Weighted clusters for the spin-1/2 Heisenberg model on the J₁–J₂ square lattice, J = (1, 1)

Spins 1/2 sit on the infinite J₁–J₂ square lattice. Its 2D cell has one site (A), and A(1,0) is A shifted by (1,0) cells. Each cell's four bonds form two symmetry classes:
class 1, J₁ = 1: A–A(1,0), A–A(0,1) (first neighbours, making a connected net)
class 2, J₂ = 1: A–A(1,1), A–A(1,−1) (second neighbours, making separate nets)
H = Σ J Sᵢ·Sⱼ counts each bond once, with ħ = 1. Bound the ground-state energy per site, e.

Bounds are rounded outwards (lower ones down, upper ones up), and a tiny safety margin can shift even round values. Unless stated otherwise, gaps and percentages come from the printed numbers.

Let c₁, c₂ be the means of ⟨S·S⟩ over each class. Then e = 2c₁ + 2c₂. Adding angular momenta shows 4c₁ + 4c₂ ≥ −2 on a square pyramid (A, A(1,0), A(−1,0), A(0,1), A(0,−1)). Multiplying by 0.5 gives e ≥ −1.0000.

Any state bounds e from above. These repeat a unit along the given cell vectors, perhaps with commuting or disjoint gates on top, so that interval arithmetic can evaluate them on the infinite lattice.
optimized unit | repeated by | e ≤
two unentangled spins | (1,0) (0,2) | −0.5 + 10⁻⁶
two spins with 8 commuting gates exp(−iθSᶻSᶻ), one a bond, in local axes | (1,0) (0,2) | −0.6550
one 16-site cluster | (4,0) (1,4) | −0.6235
one 16-site cluster joined by three 4-site gates | (4,0) (1,4) | −0.6564

For Anderson's cluster bound, spread one cell's total couplings, 2 for c₁ and 2 for c₂, over the matching terms in a cluster, to make an operator W. Averaged over its symmetry copies, ⟨W⟩ = e in the ground state, so e ≥ λ for its lowest eigenvalue λ. The weights can be tuned, and other terms added with weights that cancel over equivalent places, since neither changes that average. These are six of 50 clusters tried with tuned weights, each the best trade-off of bound and simplicity in its size range, except V, picked as a weaker contrast:
I, A with four of its eight neighbours: A, A(1,0), A(−1,0), A(0,1), A(0,−1)
II, A with seven of its eight neighbours: A, A(−1,0), A(0,1), A(0,−1), A(−1,1), A(−1,−1), A(1,1), A(1,−1)
III, a class-1 bond with nine of its ten neighbours: A, A(1,0), A(−1,0), A(0,1), A(0,−1), A(1,1), A(1,−1), A(−1,1), A(−1,−1), A(2,1), A(2,−1)
IV, a class-1 bond with its ten neighbours: A, A(1,0), A(−1,0), A(2,0), A(0,1), A(0,−1), A(1,1), A(1,−1), A(−1,1), A(−1,−1), A(2,1), A(2,−1)
V, A with its eight neighbours and four further sites: A, A(1,0), A(−1,0), A(0,1), A(0,−1), A(1,1), A(1,−1), A(−1,1), A(−1,−1), A(2,0), A(−2,0), A(0,2), A(0,−2)
VI, a tetrahedron with its twelve neighbours: A, A(1,0), A(0,−1), A(1,−1), A(−1,1), A(2,1), A(−1,−2), A(2,−2), A(−1,0), A(0,1), A(2,0), A(1,1), A(−1,−1), A(0,−2), A(2,−1), A(1,−2)

The table has certified lower bounds on e, with the number of free weights in brackets. The gap is from a row's best bound to the best trial state's energy, relative to that energy's magnitude, 0.6564.
cluster | sites | bonds by class | equal weights | tuned weights | added pair terms | added four-site terms | gap | seconds
I | 5 | 4+4 | −1.0001 | none free | none free | none free | 52% | <0.1
II | 8 | 9+6 | −0.9856 | −0.8125 (6) | −0.8016 (11) | −0.7764 (73) | 18% | 0.3
III | 11 | 14+10 | −0.9511 | −0.7830 (11) | −0.7769 (23) | not run | 18% | 0.9
IV | 12 | 17+12 | −0.8888 | −0.7784 (7) | −0.7743 (14) | −0.7690 (183) | 17% | 30
V | 13 | 16+16 | −0.8798 | −0.7822 (4) | −0.7703 (8) | −0.7591 (85) | 16% | 20
VI | 16 | 24+18 | −0.8470 | −0.7731 (6) | −0.7699 (12) | not run | 17% | 23
On V, tuned weights close 44% of the gap from −0.8798, added pair terms 5.3% and added four-site terms 5.0%.

Number the sites of IV from 1 to 12. Each row's terms share its weight evenly.
for | terms | equal weight | mean in a ground state of that W | tuned weight
c₁ | 1–2 | 2/17 | −0.193 | 0.317
c₁ | 1–3, 2–4 | 4/17 | −0.153 | 0.331
c₁ | 1–5, 1–6, 2–7, 2–8 | 8/17 | 0.178 | 0.826
c₁ | 3–9, 3–10, 4–11, 4–12 | 8/17 | 0.175 | 0.171
c₁ | 5–7, 6–8 | 4/17 | −0.248 | 0.163
c₁ | 5–9, 6–10, 7–11, 8–12 | 8/17 | −0.343 | 0.192
c₂ | 1–7, 1–8, 2–5, 2–6 | 2/3 | −0.300 | 0.991
c₂ | 1–9, 1–10, 2–11, 2–12 | 2/3 | −0.401 | 0.905
c₂ | 3–5, 3–6, 4–7, 4–8 | 2/3 | −0.464 | 0.104
Equal weights let c₁ be −0.343 on 5–9 but 0.178 on the equivalent 1–5. Tuning gives these two terms the weights 0.048 and 0.21, and both means become −0.035 in a mixture of the tuned W's lowest states. For total Sᶻ = 0, 1, 2, 3, 4, W's lowest levels are −0.7784, −0.7784, −0.7784, −0.7746, −0.7649, and no other sector goes below the least of them. With these rounded weights, interval Cholesky factorization proves W ≥ −0.7784, so e ≥ −0.7784.

That optimum still tells apart operators that the lattice makes equivalent. Added terms equalize the sets (a), (b) and (c) in turn.
set | added terms | mean just before its turn | weight
(a) | S·S on 1–4, 2–3 | 0.229 | −0.414
(a) | S·S on 5–6, 7–8 | 0.230 | 0.006
(a) | S·S on 5–11, 6–12, 7–9, 8–10 | 0.238 | 0.29
(a) | S·S on 9–10, 11–12 | 0.244 | 0.118
(b) | S·S on 3–4 | −0.036 | −0.034
(b) | S·S on 9–11, 10–12 | 0.018 | 0.034
(c) | S·S on 1–11, 1–12, 2–9, 2–10 | 0.034 | 0.034
(c) | S·S on 3–7, 3–8, 4–5, 4–6 | 0.011 | −0.091
(c) | S·S on 5–8, 6–7 | 0.033 | 0.036
(c) | S·S on 5–10, 6–9, 7–12, 8–11 | 0.022 | 0.021
The nine earlier weights are now 0.329, 0.319, 0.854, 0.198, 0.141, 0.159, 0.997, 0.933, 0.07. With this rounding, W ≥ −0.7744, so e ≥ −0.7744, a gain of 0.004. With unrounded weights, the three steps bring 64.9%, 13.5% and 21.6% of the gain. The table's −0.7743 comes from a separate certificate, with the weights tuned to seven decimals.

The best lower bound is the table's entry for V with added four-site terms, whose certificate isn't printed. So −0.7591 ≤ e ≤ −0.6564, which is 0.1564 to 0.2591 below the unentangled state's −0.5. Diagonalizing 18 sites with periods (4,−2) (1,4) gives an uncertified −0.7410.
uncertified mean | optimum of cluster V | best trial state | difference × coefficient in e
c₁ | −0.0301 | −0.0431 | −0.0260
c₂ | −0.3494 | −0.2851 | 0.1286
The last column adds up to 0.1026, which differs from cluster V's gap of 0.1027 owing to rounding.

Retuning cluster IV, without added terms, at other values of J₂ gives these bounds, beside its uncertified means:
J₂ | e ≥ | c₁ | c₂
0.25 | −0.6144 | −0.36 | 0.21
0.5 | −0.5361 | −0.30 | 0.07
0.75 | −0.6089 | −0.07 | −0.31
1.25 | −0.9585 | −0.02 | −0.36
1.5 | −1.1417 | −0.02 | −0.37
2 | −1.5120 | −0.01 | −0.37
Used as a trial state at another J₂, the original ground state has energy e + (2c₂)(J₂ − 1), which can't be below that row's bound. Since e ≤ −0.6564, J₂ = 2 gives c₂ ≥ (−1.5120 + 0.6564)/2 ≥ −0.428 and J₂ = 0.5 gives c₂ ≤ (−0.5361 + 0.6564)/(−1) ≤ −0.120.